An electron in a fourfold-symmetric island with 9 facets

In nm, the crystal is cut out by z ≥ 0, x + y ≤ 5 and 2x + z ≤ 10, with their images under x → −x, y → −y and x ↔ y. Bound the lowest eigenvalue λ of the continuum −∇² with hard walls, and the confinement energy 38.1λ/m meV for an effective mass of m = 0.04 electron masses.

Bounds are rounded outwards (lower ones down, upper ones up). Gaps, percentages and energies in meV come from the printed bounds.

facet | copies | corners | area | distance from (0, 0, 3) | copies×area/distance
z = 0 | 1 | (0, −5, 0), (5, 0, 0), (0, 5, 0), (−5, 0, 0) | 50 | 3 | 50/3
x + y = 5 | 4 | (5, 0, 0), (0, 5, 0), (5/2, 5/2, 5) | 25√2/2 | 5√2/2 | 20
2x + z = 10 | 4 | (5, 0, 0), (5/2, 5/2, 5), (0, 0, 10), (5/2, −5/2, 5) | 25√5/2 | 7√5/5 | 250/7

The volume is 50 + 250/3 + 350/3 = 250, and a ball of that volume has a lower level (Faber–Krahn), so λ ≥ 0.6462. A trial state that is constant on scaled copies of the surface gives λ ≤ π²Σ(area/distance)/(3×volume) ≈ π²×72.381/(3×250.00), at most 0.9525.

The section at height z has the area S = 50 − z² for 0 ≤ z ≤ 5 and 100 − 20z + z² for 5 ≤ z ≤ 10. By Faber–Krahn in the plane it costs at least V = (2.4048255…)²π/S, so the lowest level of −f″ + Vf is a lower bound. With each slab's least V, integrate −f″ + Vf = 0.678f downwards from f(10) = 0:

down to z | largest S | V ≥ | −f′/f
9.5 | 0.2500 | 72.6 | 8.48
9 | 1.000 | 18.1 | 4.22
8.5 | 2.250 | 8.07 | 2.80
8 | 4.000 | 4.54 | 2.06
7.5 | 6.250 | 2.90 | 1.60
7 | 9.000 | 2.01 | 1.28
6.5 | 12.25 | 1.48 | 1.03
6 | 16.00 | 1.13 | 0.836
5.5 | 20.25 | 0.897 | 0.669
5 | 25.00 | 0.726 | 0.520
4.5 | 29.75 | 0.610 | 0.385
4 | 34.00 | 0.534 | 0.261
3.5 | 37.75 | 0.481 | 0.142
3 | 41.00 | 0.443 | 0.021
2.5 | 43.75 | 0.415 | −0.113
2 | 46.00 | 0.394 | −0.274
1.5 | 47.75 | 0.380 | −0.496
1 | 49.00 | 0.370 | −0.878
0.5 | 49.75 | 0.365 | −1.89
0 | 50.00 | 0.363 | −71

With no node, λ ≥ 0.678. Among states even under x → −x and y → −y, Liu's Crouzeix–Raviart bound (9636 faces) puts the first two levels above 0.689 and 1.24. Given the second, Lehmann–Goerisch turns each Ritz upper bound into a lower one, here with polynomials on 36 tetrahedra:

degree | functions | lower | upper | gap/upper | time
2 | 44 | 0.705 | 0.775 | 9.0% | 10 ms
3 | 153 | 0.7448 | 0.7469 | 0.28% | 20 ms
4 | 368 | 0.74589 | 0.74629 | 0.054% | 40 ms
6 | 1260 | 0.746114 | 0.746167 | 0.0071% | 0.2 s

With 0.746114 ≤ λ ≤ 0.746167, the energy is 710.673 to 710.725 meV, of which Faber–Krahn proves 87% and the slices 91%. The lowest level that is odd under x → −x lies in [1.4745, 1.4772], by the same method, so it is 693.7 to 696.4 meV higher.